Positive kernels for the spin-½ chain with Heisenberg couplings 2/(r(r + 1)) and short-range Heisenberg bonds

Each site n ∈ ℤ has a spin Sₙ of length ½ (ħ = 1), and

H = Σₙ Σᵣ J(r) Sₙ·Sₙ₊ᵣ + Σₙ [0.5 Sₙ·Sₙ₊₁],

with J(r) = 2/(r(r + 1)) for every r ≥ 1. Bound the ground-state energy per site, e, with no cut-off on the range.

Bounds are rounded outwards (lower ones down, upper ones up), and each term of a lower bound, such as the self-energy, is rounded down. Gaps and percentages come from the printed numbers.

For a block of ℓ adjacent spins with total spin T, let Q(ℓ) = T² ≥ 0. Summed over positions, it holds each pair at distance r < ℓ with weight 2(ℓ − r), and each Sₙ² with weight ℓ. Since J = 1, 1/3, 1/6, 1/10, 1/15, 1/21, … is convex, the numbers a(ℓ) = [J(ℓ − 1) − 2J(ℓ) + J(ℓ + 1)]/2 are positive: a(4) = 1/60, a(5) = 1/140, a(6) = 1/280, a(7) = 1/504, …. Per site, the sum of a(ℓ)Q(ℓ) over ℓ ≥ 4 is ½G(0) Sₙ² + Σᵣ G(r) Sₙ·Sₙ₊ᵣ, where G equals J for r ≥ 3 and continues inwards along a straight line, G(2) = 7/30, G(1) = 3/10 and G(0) = 11/30. G is called a positive kernel because this operator is nonnegative. Odd blocks have half-integer spin and Q ≥ 3/4, so it is even at least (3/4)[a(5) + a(7) + …] ≥ 0.0080.

Taking that operator out of H leaves J − G = 7/10 at r = 1 and 1/10 at r = 2, the short-range terms, and the self-energy −(11/60) Sₙ² = −11/80. Apart from that constant, this is the sum of the translates of

K = (3/5) (S₁·S₂ + S₂·S₃) + (1/10) S₁·S₃,

and so at least K's lowest level per site. The sectors of K begin at −0.575 for total spin ½ (2 multiplets) and 0.325 for 3/2 (1). So e ≥ −0.575 − 0.1375 + 0.008 = −0.7045.

A matrix-product state of bond dimension 24, with blocks of over 49 spins bounded piecewise by Cauchy–Schwarz, gives e ≤ −0.623. It has ⟨Q(4)⟩ = 0.76, ⟨Q(5)⟩ = 0.88, ⟨Q(6)⟩ = 0.84, ⟨Q(7)⟩ = 0.92 and ⟨Q(12)⟩ = 0.96. Its Σ a(ℓ)[⟨Q(ℓ)⟩ − min Q(ℓ)] over 4 ≤ ℓ ≤ 49 is 0.0195, which is 24% of the gap from −0.623 down to −0.7045.

Using only blocks with ℓ ≥ 6 gives G(0), …, G(4) ≈ 0.1619, 0.1429, 0.1238, 0.1048, 0.0857, so J − G ≈ 0.8571, 0.2095, 0.0619, 0.0143. Sharing each remaining term unevenly among its copies on five spins gives

K = 0.25 S₁·S₂ + 0.42855 S₂·S₃ + 0.42855 S₃·S₄ + 0.25 S₄·S₅ + 0.1 S₁·S₃ + 0.0095 S₂·S₄ + 0.1 S₃·S₅ + 0.03095 S₁·S₄ + 0.03095 S₂·S₅ + 0.0143 S₁·S₅.

The sectors of K begin at −0.6021 for total spin ½, −0.348 for 3/2 and 0.4107 for 5/2. So e ≥ −0.6021 − 0.0608 (self-energy) + 0.0027 (odd blocks) − 0.0001 (rounding of the couplings) = −0.6603.

Below, couplings that fit in a cluster are bounded by minimizing over density matrices with equal left and right marginals. The longer ones are each set to their least value, −0.75 J(r), or absorbed in a kernel that equals J at those distances. It is the straight line, or an optimized one that may hold any squares of weighted sums of 25 adjacent spins and reweight the odd blocks. A gap is the distance to −0.623 as a fraction of |e| ≈ 0.623.

spins | ΣJ beyond the cluster | bond by bond | gap | straight line | gap | optimized | gap | its time
3 | 0.67 | −1.167 | 87% | −0.7045 | 13% | −0.703 | 13% | 0.1 s
4 | 0.50 | −1.12501 | 81% | −0.7045 | 13% | −0.703 | 13% | 0.1 s
5 | 0.40 | −0.950 | 52% | −0.6601 | 6.0% | −0.659 | 5.8% | 0.1 s
6 | 0.33 | −0.931 | 49% | −0.6601 | 6.0% | −0.659 | 5.8% | 0.1 s
7 | 0.29 | −0.854 | 37% | −0.645 | 3.5% | −0.644 | 3.4% | 0.5 s
8 | 0.25 | −0.844 | 35% | −0.645 | 3.5% | −0.644 | 3.4% | 0.3 s
9 | 0.22 | −0.802 | 29% | −0.637 | 2.2% | −0.637 | 2.2% | 0.8 s
10 | 0.20 | −0.795 | 28% | −0.637 | 2.2% | −0.637 | 2.2% | 6 s

Altogether −0.637 ≤ e ≤ −0.623. The lower bound comes from the table's optimized entry for ten spins, by a separate certificate that is not printed. On ten spins the optimized kernel leaves a gap of 0.014, 12 times smaller than the 0.172 from bounding far bonds one by one. The kernels there, and the uncertified means of Sₙ·Sₙ₊ᵣ, are:

r | J | straight-line G | optimized G | mean with the optimized G | in the trial state
0 | – | 0.048 | 0.055 | – | –
1 | 1.0 | 0.045 | 0.054 | −0.451 | −0.443
2 | 0.33 | 0.042 | 0.051 | 0.182 | 0.172
3 | 0.17 | 0.039 | 0.048 | −0.161 | −0.137
4 | 0.10 | 0.036 | 0.044 | 0.119 | 0.092
5 | 0.067 | 0.033 | 0.040 | −0.129 | −0.081
6 | 0.048 | 0.030 | 0.035 | 0.119 | 0.063
7 | 0.036 | 0.027 | 0.031 | −0.161 | −0.057
8 | 0.028 | 0.024 | 0.026 | 0.182 | 0.048
9 | 0.022 | 0.021 | 0.022 | −0.451 | −0.044